H at 0.8 bohr from a hard wall, in a magnetic field of 1: a lower bound from the local energy, built term by term

An electron moves at distance r from a nucleus of charge 1 fixed at the origin. A magnetic field of strength 1 is parallel to z. In the symmetric gauge, and with spin left out, it adds 1²/8 times the squared distance from the axis. A hard wall confines it to z ≥ −0.8. E is the lowest level with angular momentum 0 about the z axis. In atomic units
  H = −∇²/2 + V, with V = (r² − z²)/8 − 1/r.
A large variational calculation gives E ≈ −0.043992 (computed). The task is to prove a lower bound without a basis set.

The configurations are |z| ≤ r with z ≥ −0.8. The lowest state is unique and has no nodes, so it is a function of r and z. With Δ = ∇²,
  |∇r|² = 1, |∇z|² = 1, ∇r·∇z = z/r, Δr = 2/r, Δz = 0.

The local energy of φ = exp(−S) is
  W = Hφ/φ = V + ΔS/2 − |∇S|²/2.
For any state ψ of this form, integration by parts gives ⟨ψ|H − W|ψ⟩ = ∫|∇ψ − ψ∇φ/φ|²/2 ≥ 0, so E ≥ inf W (Barta's inequality). Here S must be finite inside the region. It may have cusps, but no kink across a surface, which would add a delta function to W. W is concave in the coefficients of S, so optimizing them is a convex problem with one constraint for each configuration, and only a few constraints are active. Adding a multiple of f to S changes W at the rate Δf/2 − ∇S·∇f. It can raise the best bound by at most its coefficient times the sum of these rates, weighted by the active constraints' Lagrange multipliers. Limits are for ε → 0⁺. Where W diverges, the constraint is that its leading coefficient is not negative, and the rates are those of that coefficient. The rates use the printed coefficients. Multipliers and optimized values are only computed. The multipliers add up to 1, apart from those where W diverges, and negligible ones are left out. “Proved” means that W ≥ the bound, with its denominators cleared, was verified rigorously for all configurations by Bernstein subdivision. Proved bounds are rounded down, and the gaps and their percentages come from the bounds and E as printed.

Start with S = αr + βz + γ ln(0.8 + z), for which
  W = (α − 1)/r + (r² − z²)/8 − α²/2 − γ/(2(0.8 + z)²) − (β + γ/(0.8 + z))²/2 − αz(β + γ/(0.8 + z))/r.
With γ = −0.05, β = −0.07 and α = 1.1, E ≥ −0.54 is proved, which leaves a gap of 0.50 to the computed E.
At the optimum, the active constraints are:
  (1) r = 1/ε, z = 1/ε (far away, along +z): W → −α²/2 − αβ − β²/2, multiplier 0.56
  (2) r = 0.4, z = −0.4 (along −z): multiplier 0.44
Constraint (2) lies on r = −z, where
  W = (1 − α)/z − γ/(2(0.8 + z)²) − (α − β − γ/(0.8 + z))²/2.

Each new term comes from a scan of simple ones, with constants sized from the variational wave function. Every candidate in turn is added, with all the coefficients roughly optimized, and one is picked by how much of the gap it closes, with a penalty for a long Δf. The other candidates shown are sampled afterwards, favouring those that gain, but leaving out any that beat it or nearly tie. Pairs of the candidates shown are tried too, though some may be skipped. A pair is kept only if it looks clearly better than those tried that include the term picked and have no tiny coefficient. The search also tries dropping a term that it added earlier, or changing any constant in it. These tries are reported only when they are adopted.

Round 1. About 80 candidates are tried for a term δf, including these:
  f = 1/(1.3 + z), Δf = 2/(1.3 + z)³.
  f = z/(3 + r²), Δf = 8r²z/(3 + r²)³ − 10z/(3 + r²)².
  f = z²/(5 + r), Δf = 2/(5 + r) − 6z²/(r(5 + r)²) + 2z²/(5 + r)³.
  f = (r² − z²)/(10 + r²), Δf = 4/(10 + r²) − 14r²/(10 + r²)² + 14z²/(10 + r²)² + 8r⁴/(10 + r²)³ − 8r²z²/(10 + r²)³.
  f = 1/(2.8 + z), Δf = 2/(2.8 + z)³.
With all the coefficients optimized again:
  f | rates at (1), (2) | weighted sum | best δ | bound
  1/(1.3 + z) | 0, −0.23 | −0.10 | −0.50 | −0.47
  z/(3 + r²) | 0, 0.56 | 0.25 | 1.0 | −0.34
  z²/(5 + r) | −1.0, −0.040 | −0.58 | −1.2 | −0.27
  (r² − z²)/(10 + r²) | 0, 0.20 | 0.088 | 1.3 | −0.40
  1/(2.8 + z) | 0, −0.15 | −0.066 | −9.5 | −0.25
Keep 1/(2.8 + z), so that S = αr + βz + γ ln(0.8 + z) + δ/(2.8 + z).
With δ = −9.4, γ = −1, β = −0.4 and α = 1.11, E ≥ −0.26 is proved, which leaves a gap of 0.22.
At the optimum, the active constraints are:
  (1) r = 1.11, z = 0.53 (at 61° to +z): multiplier 0.72
  (2) r = 1/ε, z = 1/ε (far away, along +z): W → −α²/2 − αβ − β²/2, multiplier 0.15
  (3) r = 0.3, z = −0.3 (along −z): multiplier 0.13
  (4) r = 0.8, z = ε − 0.8 (at the wall, along −z): ε²W → −γ²/2 − γ/2, multiplier 0.11

Round 2. About 70 candidates are tried for a term ηf, including these:
  f = 1/(2 + r − z), Δf = −2/(r(2 + r − z)²) + 4/(2 + r − z)³ − 4z/(r(2 + r − z)³).
  f = z²/(5 + r).
  f = (r² − z²)/(5 + r), Δf = 4/(5 + r) − 6r/(5 + r)² + 6z²/(r(5 + r)²) + 2r²/(5 + r)³ − 2z²/(5 + r)³.
  f = z/(5 + r), Δf = 2z/(5 + r)³ − 4z/(r(5 + r)²).
  f = z/(0.5 + r), Δf = 2z/(0.5 + r)³ − 4z/(r(0.5 + r)²).
  f = z/(2 + r)², Δf = 6z/(2 + r)⁴ − 8z/(r(2 + r)³).
With all the coefficients optimized again:
  f | rates at (1), (2), (3), (4) | weighted sum | best η | bound
  1/(2 + r − z) | 0.037, 0, 0.33, 0 | 0.070 | 0.88 | −0.222
  z²/(5 + r) | 0.11, −0.71, −0.063, 0 | −0.035 | −0.14 | −0.250
  (r² − z²)/(5 + r) | −0.024, 0, 0.38, 0 | 0.032 | 0.20 | −0.251
  z/(5 + r) | −0.047, 0, 0.43, 0 | 0.022 | 2.2 | −0.240
  z/(0.5 + r) | −0.18, 0, 4.1, 0 | 0.40 | 0.22 | −0.210
  z/(2 + r)² | −0.036, 0, 0.58, 0 | 0.049 | 1.4 | −0.218
Some of their pairs, including the one that looked best, as ηf + ζg:
  f | g | best η, ζ | bound
  (r² − z²)/(5 + r) | z/(0.5 + r) | 0.25, 0.18 | −0.202
  (r² − z²)/(5 + r) | z/(5 + r) | 0.89, 6.5 | −0.175
  z²/(5 + r) | z/(5 + r) | 0.15, 2.3 | −0.239
  1/(2 + r − z) | z/(0.5 + r) | 0.22, 0.17 | −0.206
Keep (r² − z²)/(5 + r) and z/(5 + r), so that S = αr + βz + γ ln(0.8 + z) + δ/(2.8 + z) + η(r² − z²)/(5 + r) + ζz/(5 + r).
With ζ = 7, η = 0.9, δ = 0.9, γ = −0.65, β = −0.86 and α = 1, E ≥ −0.18 is proved, which leaves a gap of 0.14.
At the optimum, the active constraints are:
  (1) r = 1.28, z = 0.76 (at 54° to +z): multiplier 0.906
  (2) r = 0.48, z = −0.48 (along −z): multiplier 0.09
  (3) r = 1.6, z = 0.1 (at 86° to +z): multiplier 0.004
  (4) r = ε, z = 0 (at the origin, at 90° to +z): εW → α − 1, multiplier 0.23

Round 3. The term 1/(2.8 + z) now adds little, as the others alone can reach −0.176.
Drop it, so that S = αr + βz + γ ln(0.8 + z) + η(r² − z²)/(5 + r) + ζz/(5 + r).
With ζ = 6, η = 0.8, γ = −0.67, β = −0.77 and α = 1, E ≥ −0.179 is proved, which leaves a gap of 0.14.
At the optimum, the active constraints are:
  (1) r = 1.28, z = 0.75 (at 54° to +z): multiplier 0.91
  (2) r = 0.47, z = −0.47 (along −z): multiplier 0.09
  (3) r = ε, z = −ε (at the origin, along −z): εW → α − 1, multiplier 0.21

Round 4. About 70 candidates are tried for a term δf, including these:
  f = (r² − z²)/(2 + r)², Δf = 4/(2 + r)² − 12r/(2 + r)³ + 12z²/(r(2 + r)³) + 6r²/(2 + r)⁴ − 6z²/(2 + r)⁴.
  f = z/(10 + r²), Δf = 8r²z/(10 + r²)³ − 10z/(10 + r²)².
  f = 1/(1 + r + z), Δf = −2/(r(1 + r + z)²) + 4/(1 + r + z)³ + 4z/(r(1 + r + z)³).
  f = z(r² − z²)/(0.5 + r)², Δf = 4z/(0.5 + r)² − 16rz/(0.5 + r)³ + 16z³/(r(0.5 + r)³) + 6r²z/(0.5 + r)⁴ − 6z³/(0.5 + r)⁴.
  f = (r² − z²)/(5 + r)², Δf = 4/(5 + r)² − 12r/(5 + r)³ + 12z²/(r(5 + r)³) + 6r²/(5 + r)⁴ − 6z²/(5 + r)⁴.
With all the coefficients optimized again:
  f | rates at (1), (2), (3) | weighted sum | best δ | bound
  (r² − z²)/(2 + r)² | −0.058, 0.33, 0 | −0.023 | −0.30 | −0.171
  z/(10 + r²) | −0.0336, 0.284, 0 | −0.0050 | −4.2 | −0.153
  1/(1 + r + z) | 0.16, −2.1, −1 | −0.25 | −0.19 | −0.146
  z(r² − z²)/(0.5 + r)² | −0.47, −1.0, 0 | −0.52 | −0.032 | −0.165
  (r² − z²)/(5 + r)² | −0.010, 0.067, 0 | −0.0031 | −4.0 | −0.166
Keep 1/(1 + r + z), so that S = αr + βz + γ ln(0.8 + z) + η(r² − z²)/(5 + r) + ζz/(5 + r) + δ/(1 + r + z).
With δ = −0.2, ζ = 3.7, η = 0.9, γ = −0.79, β = −0.34 and α = 0.88, E ≥ −0.148 is proved, which leaves a gap of 0.10.
At the optimum, the active constraints are:
  (1) r = 1.22, z = 0.63 (at 59° to +z): multiplier 0.79
  (2) r = 1/ε, z = 1/ε (far away, along +z): W → −α²/2 − αβ − β²/2, multiplier 0.09
  (3) r = 0.52, z = −0.52 (along −z): multiplier 0.06
  (4) r = 0.22, z = 0.22 (along +z): multiplier 0.06
Constraint (4) lies on r = z, where
  W = (α − 1)/z − δ/(z(1 + 2z)²) + 4δ/(1 + 2z)³ − γ/(2(0.8 + z)²) + 2η/(5 + z) − 2ζ/(5 + z)² + ζz/(5 + z)³ − (α + β − 2δ/(1 + 2z)² + γ/(0.8 + z) + ζ/(5 + z) − ζz/(5 + z)²)²/2.

Round 5. About 70 candidates are tried for a term κf, including these:
  f = z², Δf = 2. It makes ε²W → −2κ² at r = 1/ε, z = 1/ε, so κ = 0.
  f = r² − z², Δf = 4.
  f = (r² − z²)/(10 + r²).
  f = (r² − z²)/(2 + r), Δf = 4(4r + r² + 3z² + rz²)/(r(2 + r)³).
With all the coefficients optimized again:
  f | rates at (1), (2), (3), (4) | weighted sum | best κ | bound
  r² − z² | −0.097, 2, 2, 2 | 0.34 | 0.24 | −0.099
  (r² − z²)/(10 + r²) | −0.043, 0, 0.19, 0.20 | −0.011 | −2.3 | −0.122
  (r² − z²)/(2 + r) | −0.16, 0, 0.79, 0.90 | −0.025 | −0.30 | −0.141
Keep r² − z², so that S = αr + βz + γ ln(0.8 + z) + η(r² − z²)/(5 + r) + ζz/(5 + r) + δ/(1 + r + z) + κ(r² − z²).
With κ = 0.23, δ = −0.4, ζ = 0.7, η = −0.68, γ = −0.76, β = 0.09 and α = 0.876, E ≥ −0.101 is proved, which leaves a gap of 0.057.

In all, S = 0.876r + 0.09z − 0.76 ln(0.8 + z) − 0.68(r² − z²)/(5 + r) + 0.7z/(5 + r) − 0.4/(1 + r + z) + 0.23(r² − z²)
gives E ≥ −0.101. The gap is 11% of the first one. Optimized, all the terms give −0.099, and leaving out one that was added earlier would give:
  without (r² − z²)/(5 + r): −0.108
  without z/(5 + r): −0.112
  without 1/(1 + r + z): −0.161